Two-mode Rabi model: bounds on ⟨b†b⟩

A doublet (σz = ±1, σ₊ = σ₋† = |↑⟩⟨↓|) couples to untruncated oscillators a and b. In units of a's quantum,
H = a†a + 0.5b†b + 2.5σz + 0.4(ab + a†b†)(σ₊ + σ₋).
Enclose ⟨b†b⟩ in the lowest of the states that H connects to |0,0,↑⟩ (no quanta in a, none in b).

Bounds are rounded outwards (lower ones down, upper ones up), and pivots are rounded down. Widths come from the printed numbers.

abσ₋ annihilates |0,0,↑⟩, and a†b†σ₋ and a†b†σ₊ alternately generate |0,0,↑⟩, |1,1,↓⟩, |2,2,↑⟩, |3,3,↓⟩, |4,4,↑⟩, …. In this chain d(n) = ⟨n|H|n⟩ and β(n) = ⟨n−1|H|n⟩², counting sites from 0.
|2j,2j,↑⟩: d(2j) = 2j + 0.5(2j) + 2.5 = 3j + 2.5, β(2j) = 0.16(2j)².
|2j+1,2j+1,↓⟩: d(2j+1) = (2j+1) + 0.5(2j+1) − 2.5 = 3j − 1, β(2j+1) = 0.16(2j+1)².
Thus d = 2.5, −1, 5.5, 2, 8.5, 5, 11.5, 8, … and β = 0, 0.16, 0.64, 1.44, 2.56, 4, 5.76, 7.84, ….

The lowest state is a trial state for H + εb†b, whose lowest level therefore obeys E(ε) ≤ E(0) + ε⟨b†b⟩. So E(0) is needed from above, and E(±ε) from below. The state ψ = (11, −100, 13, −5, 1) has Σψ² = 10316 and Σdψ² = 302.5 − 10000 + 929.5 + 50 + 8.5 = −8709.5, and the links subtract 2(1100√0.16 + 1300√0.64 + 65√1.44 + 5√2.56) ≥ 3132, so ⟨H⟩ ≤ (−8709.5 − 3132)/10316 ≤ −1.1478. Its own value of b†b, (10000 + 338 + 75 + 4)/10316 ≈ 1.01, is no bound.

For ε = 0.05, d(2j) = 3.1j + 2.5 and d(2j+1) = 3.1j − 0.95. For any weight q > 0, a link can lower the energy by at most qψ(n)² + (β/q)ψ(n−1)², by a completed square. So H ≥ diag R, with R(n) = d(n) − q(n) − β(n+1)/q(n+1) and q(0) = 0. The weights q(2j) = 2j and q(2j+1) = 0.8(2j+1) give
R(2j) = 3.1j + 2.5 − 2j − 0.2(2j+1) = 0.7j + 2.3,
R(2j+1) = 3.1j − 0.95 − 0.8(2j+1) − 0.16(2j+2) = 1.18j − 2.07.
Beyond site 4, R(n) ≥ R(5) = 0.29 ≥ x = −1.0976, so there the pivots of H − x, eliminated inwards by p(n) = d(n) − x − β(n+1)/p(n+1), are at least q(n). From q(5) = 4, rounding down:
p(4): 9.7976 − 4/4 → 8.7976
p(3): 3.2476 − 2.56/8.7976 → 2.9566
p(2): 6.6976 − 1.44/2.9566 → 6.2105
p(1): 0.1476 − 0.64/6.2105 → 0.0445
p(0): 3.5976 − 0.16/0.0445 → 0.002
All are positive, so E(0.05) ≥ −1.0976.

For ε = −0.05, d(2j) = 2.9j + 2.5 and d(2j+1) = 2.9j − 1.05. The same q gives R(2j) = 0.5j + 2.3 and R(2j+1) = 0.98j − 2.17. Beyond site 4, R(n) ≥ R(5) = −0.21 ≥ x = −1.1987, and from q(5) = 4:
p(4): 9.4987 − 4/4 → 8.4987
p(3): 3.0487 − 2.56/8.4987 → 2.7474
p(2): 6.5987 − 1.44/2.7474 → 6.0745
p(1): 0.1487 − 0.64/6.0745 → 0.0433
p(0): 3.6987 − 0.16/0.0433 → 0.0035
So E(−0.05) ≥ −1.1987.

Hence ⟨b†b⟩ ≥ (−1.0976 + 1.1478)/0.05 = 1.004 and ⟨b†b⟩ ≤ (−1.1478 + 1.1987)/0.05 = 1.018. With more digits in the energies, and ⟨b†b⟩ ≈ 1.01 as the scale:
last site kept | ε | lower | upper | width/⟨b†b⟩
2 | ±0.1 | 0.91 | 2.00 | 1.1
2 | ±0.01 | 0.07 | 1.94 | 1.9
2 | ±0.001 | −8.3 | 10.4 | 19
4 | ±0.1 | 1.0087 | 1.0132 | 0.0045
4 | ±0.01 | 1.001 | 1.020 | 0.019
4 | ±0.001 | 0.92 | 1.10 | 0.18
9 | ±0.1 | 1.0096 | 1.0123 | 0.0027
9 | ±0.01 | 1.01074 | 1.01101 | 2.7e-4
9 | ±0.001 | 1.010862 | 1.010890 | 2.8e-5

The curvature −E″(0) ≈ 0.026 adds about 0.026|ε| to the width at small ε, while errors in the energies are divided by |ε|. From the row with last site 9 and ε = ±0.001, 1.010862 ≤ ⟨b†b⟩ ≤ 1.010890.